Bound states of a waveguide junction with three leads

· ↑ · A ·
· B C D E
F G · · ↓
↓ · · · ·

The lettered columns are 1, 1, 2, 1 and 2 wide, and the rows, from the top, 2, 2 and 1 high. Each arrow continues its row or column to infinity. With hard walls, bound the eigenvalues λₙ of −∇² below the continuum.

Bounds are rounded outwards (lower ones down, upper ones up). Gaps and binding energies come from the printed numbers.

The leads are 1 and 2 wide, so the continuum's edge is π²/4 = 2.467401. Cutting off the leads and separating these pieces, with Neumann conditions on all sides that aren't entirely wall, can only lower any level that lies below the edge:

piece | size | hard on | levels/π²
A | 1×2 | left, right, top | too high: 1 + (1/4)² = 17/16
B | 1×2 | left | too high: (1/2)² + 0 = 1/4
C | 2×2 | bottom, top | too high: 0 + (1/2)² = 1/4
DE | 3×2 | right | (1/6)² + 0 = 1/36; too high: (1/2)² + 0 = 1/4
FG | 2×1 | left, right | too high: (1/2)² + 0 = 1/4

With one value below 1/4, at most one level lies there. Hard walls around BCDE give 5/18, too high to show binding.

Cut each lead off. A hard wall at the cut raises the levels. A Robin wall with the coefficient κ = √(t − ε), where t is that lead's threshold, can only lower any level that lies below the energy ε. With ε at the edge, finite elements (Lehmann–Goerisch from below, Ritz from above) bracket the count:

lead kept, in widths | Robin levels ≥ | hard levels ≤ | count | time
0 | 1.997, 2.966 | 2.590 | 0 to 1 | 0.3 s
1/2 | 2.166, 2.884 | 2.339, 3.099 | 1 | 0.5 s
3/2 | 2.220, 2.681 | 2.244, 2.916 | 1 | 0.3 s

Putting ε at the level gives the lower bound below, and trial tails that decay at the rate κ give the upper one. Binding is the edge minus the upper bound.

n | widest lead's κ | lower | upper | binding/edge | gap/binding
1 | 0.4857 | 2.23134 | 2.23140 | 9.56% | 0.025%

So exactly one level lies below the edge. The maps give the trial probabilities in percent (uncertified).

n = 1, with 22% in the leads:
 ·  ·  · <1  ·
 · <1 11 21 46
<1 <1  ·  ·  ·